Bounds on the pair-binding energy of a triakis tetrahedron in the attractive Hubbard model

The eight sites have one orbital each, and the 18 bonds are 1–2–3–4, 1–3, 1–4, 1–5, 1–6, 1–7, 2–4, 2–5, 2–6, 2–8, 3–5, 3–7, 3–8, 4–6, 4–7 and 4–8. The Hamiltonian is H = −t Σ hᵢⱼ + Σ εᵢnᵢ + U Σ nᵢ↑nᵢ↓, where hᵢⱼ = Σσ (c†ᵢσ cⱼσ + h.c.) hops along a bond. Here t = 1 and U = −1, so energies are in units of t. The site energy εᵢ is 2 on sites 1, 2, 3 and 4, and 0 elsewhere.

E(N) is the lowest energy of this finite lattice model with N electrons and any spin. We bound Δ = E(8) + E(6) − 2E(7).

Bounds are rounded outwards (lower ones down, upper ones up). Differences and percentages come from the printed numbers.

The one-electron levels are −3.541, −0.303 (three times), 2.541 and 3.303 (three times), so seven free electrons leave an open shell, with five in the three orbitals at −0.303.

energy | N = 6 | N = 7 | N = 8 | second difference
free electrons | −8.294 | −8.597 | −8.900 | 0.000
least interaction energy | −3 | −3 | −4 | −1
best determinant found (upper bounds) | −10.035 | −10.594 | −11.651 | −0.498
Lanczos vector (upper bounds) | −10.195 | −10.624 | −11.675 | −0.622

The Lanczos vectors have spins 0, 1/2 and 0. To prove Δ < 0, a lower bound on E(7) must exceed the mean of its neighbours' upper bounds, −10.935. For each N we minimize ⟨H⟩ over moments for which ⟨A†B⟩ is a positive semidefinite matrix and ⟨A†(Σnᵢ − N)⟩ = 0, averaging over the 24 permutations of the sites that preserve H, and verify the dual solution in interval arithmetic. For N = 7 every multiplet has a member with total Sᶻ = ½, so that is fixed too. Rung 0 draws A and B from 1, cᵢσ, nᵢ, nᵢ↑nᵢ↓, cᵢ↑cᵢ↓ and the spins Sᵢ, and each later rung adds a family, all together with adjoints, spin-rotated images and i ↔ j.

rung | added | most moments | seconds | E(6) ≥ | E(7) ≥ | E(8) ≥ | Δ ≥ | Δ ≤
0 | – | 52 | 0.09 | −11.294 | −11.597 | −12.900 | −2.946 | 1.324
1 | nᵢ↓cᵢ↑ on the 8 sites | 72 | 0.09 | −10.431 | −10.695 | −11.694 | −0.877 | −0.480
2 | c†ⱼ↓cᵢ↑cᵢ↓ on the 18 bonds | 177 | 0.2 | −10.402 | −10.668 | −11.691 | −0.845 | −0.534
3 | nᵢcⱼ↑ on the 18 bonds | 316 | 0.6 | −10.229 | −10.645 | −11.680 | −0.661 | −0.580
4 | c†c and cc on all 28 pairs (the D, Q and G conditions) | 441 | 2.3 | −10.199 | −10.630 | −11.678 | −0.629 | −0.610
5 | c†ₖ↓cᵢ↑cᵢ↓ on the 10 pairs i, k two bonds apart | 534 | 3.4 | −10.197 | −10.628 | −11.677 | −0.626 | −0.614
6 | nᵢcₖ↑ on the 10 pairs i, k two bonds apart | 580 | 4.8 | −10.197 | −10.627 | −11.677 | −0.626 | −0.616
7 | Sᶻᵢcⱼ↑ + S⁻ᵢcⱼ↓ on the 18 bonds | 833 | 7.1 | −10.197 | −10.626 | −11.677 | −0.626 | −0.618

Rung 1 is the first to prove Δ < 0, so no chemical potential makes N = 7 the ground state. Moving one electron between two separate copies that hold 7 each lowers their total energy by 0.618 to 0.626. Rung 2 shows that the determinants' −0.498 is too high. The last brackets on the three energies are 0.002, 0.002 and 0.002 wide, which makes that on Δ 0.008 wide, or 1.3% of the trial states' |Δ|.

Rung 7 gives these bounds when it is told less about the sector. With only the mean number fixed, it admits an equal mixture of 6 and 8 electrons, so no list of operators could prove Δ < 0.

rung 7 with | E(6) ≥ | E(7) ≥ | E(8) ≥ | Δ ≥ | Δ ≤
no condition on Sᶻ | −10.197 | −10.654 | −11.677 | −0.626 | −0.562
only ⟨Σnᵢ⟩ = N | −10.197 | −10.937 | −11.677 | −0.626 | 0.004

These are some of the last rung's uncertified moments, with the symmetry-averaged trial states' in brackets.

moment | N = 6 | N = 7 | N = 8
⟨n₁⟩ | 0.339 (0.339) | 0.356 (0.356) | 0.361 (0.361)
⟨n₅⟩ | 1.161 (1.161) | 1.394 (1.394) | 1.639 (1.639)
Σ⟨nᵢ↑nᵢ↓⟩ | 1.972 (1.970) | 2.117 (2.115) | 2.869 (2.869)

Around other electron numbers, rung 7 gives:

N | E(N) ≥ | E(N) ≤ | Δ ≥ | trial Δ | Δ ≤
3 | −7.652 | −7.651 | – | – | –
4 | −8.712 | −8.711 | 0.612 | 0.615 | 0.617
5 | −9.158 | −9.156 | −0.597 | −0.594 | −0.590
6 | −10.197 | −10.195 | 0.606 | 0.610 | 0.614
7 | −10.626 | −10.624 | −0.626 | −0.622 | −0.618
8 | −11.677 | −11.675 | 3.059 | 3.062 | 3.066
9 | −9.665 | −9.664 | −0.163 | −0.160 | −0.158
10 | −7.814 | −7.813 | 1.064 | 1.067 | 1.069
11 | −4.897 | −4.895 | – | – | –